Flux 0 or π in the Hubbard model on a chain with triangles, pentagons and three sites per cell

Spin-½ electrons move on an infinite one-dimensional lattice with sites A, B and C in each cell. Each cell's bonds, with the far end's cell offset in brackets, are of five types:
  α: A–B
  β: B–C
  γ: A–C(1)
  δ: B–C(1)
  ζ: C–A(1)
Coordination numbers are 3 for A and B, and 4 for C.

  H = −Σ_bonds t T_ij + Σ_sites U d_i,

with T_ij = Σ_σ (c†_iσ c_jσ + h.c.), n_i = n_i↑ + n_i↓ and d_i = n_i↑ n_i↓. Here t = 1 and U = 12. In a second model t has the opposite sign on B–C and A–C(1), in every cell. Which has the lower ground-state energy per site e, at n = 1/3, 2/3, 1, 4/3 and 5/3 electrons per site?

Bounds are rounded outwards (lower ones down, upper ones up). Gaps come from the printed numbers.

Only the product of signs around a ring matters. The mean diagonal element of the k-th power of the matrix −t_ij sums closed walks of k steps. For k = 2 to 5 it is 10/3, −2, 58/3 and −80/3 in the first model, and 10/3, 2, 58/3 and 20 in the second, so rings of three sites tell them apart.

Lower bounds come from Anderson's argument. In a symmetry-averaged state equivalent terms have equal means, so one cell of H − μ Σ n_i has the same mean as any cluster operator h with the same total coefficient for each type of term. That mean is at least the lowest level of h over all particle numbers, or the sum of these if several clusters share h. In the second model the symmetries may change signs of c, so within a type a hopping on a reversed bond counts with a minus sign. The coefficients are optimized on the sites A0 B0 C0 C1 (I) and C0 A1 B1 C2 (II), and then on A0 B0 C0 A1 B1 C1 C2, there with T_ij and S_i·S_j allowed on further pairs (S_i the spin at i), in 2 s a point. Sites are named by position, so B1 is site B of cell 1. Upper bounds are from matrix-product states of bond dimension up to 56. The gap between the two is given relative to the energy that the upper bound gains over uncorrelated sites, filled at random so as to minimize just the on-site terms.

For the first model at n = 1, with sites numbered from 1 as listed, the coefficients on four sites, at μ = 5.82, round to
  h on I = −0.5 T_12 − T_23 − 0.17 T_14 − 0.83 T_24 − 0.01 d_1 + 12.01 d_2 + 3.45 d_3 + 2.55 d_4 − 0.02 n_1 − 5.8 n_2 − 1.48 n_3 − 1.43 n_4.
  h on II = −0.5 T_23 − 0.83 T_24 − 0.17 T_34 − T_12 + 12.01 d_2 − 0.01 d_3 + 3.45 d_1 + 2.55 d_4 − 5.8 n_2 − 0.02 n_3 − 1.48 n_1 − 1.43 n_4.
With 0, 1, 2, … electrons the lowest levels are about 0.00, −6.20, −8.27, −9.479, −9.482, −9.480, −8.38, −6.05, 0.54 on I; 0.00, −6.20, −8.27, −9.479, −9.482, −9.480, −8.38, −6.05, 0.54 on II. The proved minima give e ≥ [−9.4818 − 9.4818 + 5.82 × 3]/3 ≥ −0.502.

For the second, the coefficients on four sites, at μ = 6.18, round to
  h on I = −0.5 T_12 + T_23 + 0.17 T_14 − 0.83 T_24 − 0.01 d_1 + 12.01 d_2 + 3.45 d_3 + 2.55 d_4 + 0.03 n_1 − 6.21 n_2 − 1.97 n_3 − 1.12 n_4.
  h on II = −0.5 T_23 + 0.83 T_24 − 0.17 T_34 − T_12 + 12.01 d_2 − 0.01 d_3 + 3.45 d_1 + 2.55 d_4 − 6.21 n_2 + 0.03 n_3 − 1.97 n_1 − 1.12 n_4.
The levels are about 0.00, −6.59, −8.92, −10.020, −10.022, −10.019, −8.81, −6.74, −0.54 on I; 0.00, −6.59, −8.92, −10.020, −10.022, −10.019, −8.81, −6.74, −0.54 on II. The proved minima give e ≥ [−10.0218 − 10.0218 + 6.18 × 3]/3 ≥ −0.502. A separate certificate, not shown, has less rounded coefficients, and its own minima over all particle numbers give −0.501.

The table's other lower bounds, including all those on 7 sites, come from separate certificates that are not shown. Unless stated otherwise, what follows uses the better lower bound in each row.
n | model | lower bound, 4 sites | lower bound, 7 sites | upper bound | uncorrelated sites | gap
1/3 | first | −1.012 | −0.937 | −0.813 | 0 | 15%
1/3 | second | −0.804 | −0.735 | −0.684 | 0 | 7.5%
2/3 | first | −1.245 | −1.088 | −0.985 | 0 | 10%
2/3 | second | −1.092 | −0.958 | −0.841 | 0 | 14%
1 | first | −0.502 | −0.390 | −0.288 | 0 | 35%
1 | second | −0.501 | −0.387 | −0.287 | 0 | 35%
4/3 | first | 2.908 | 3.034 | 3.139 | 4.000 | 12%
4/3 | second | 2.755 | 2.865 | 2.997 | 4.000 | 13%
5/3 | first | 7.196 | 7.290 | 7.331 | 8.000 | 6.1%
5/3 | second | 6.988 | 7.104 | 7.188 | 8.000 | 10%

The second energy minus the first lies, at
  n = 1/3: between −0.735 + 0.813 = 0.078 and −0.684 + 0.937 = 0.253, so the first model is lower.
  n = 2/3: between −0.958 + 0.985 = 0.027 and −0.841 + 1.088 = 0.247, so the first model is lower.
  n = 1: between −0.387 + 0.288 = −0.099 and −0.287 + 0.390 = 0.103, so these bounds do not decide. The trial energies differ by 0.001.
  n = 4/3: between 2.865 − 3.139 = −0.274 and 2.997 − 3.034 = −0.037, so the second model is lower.
  n = 5/3: between 7.104 − 7.331 = −0.227 and 7.188 − 7.290 = −0.102, so the second model is lower.
The 4-site bounds already decide n = 1/3 and 5/3. By continuity the two energies cross between n = 2/3 and 4/3.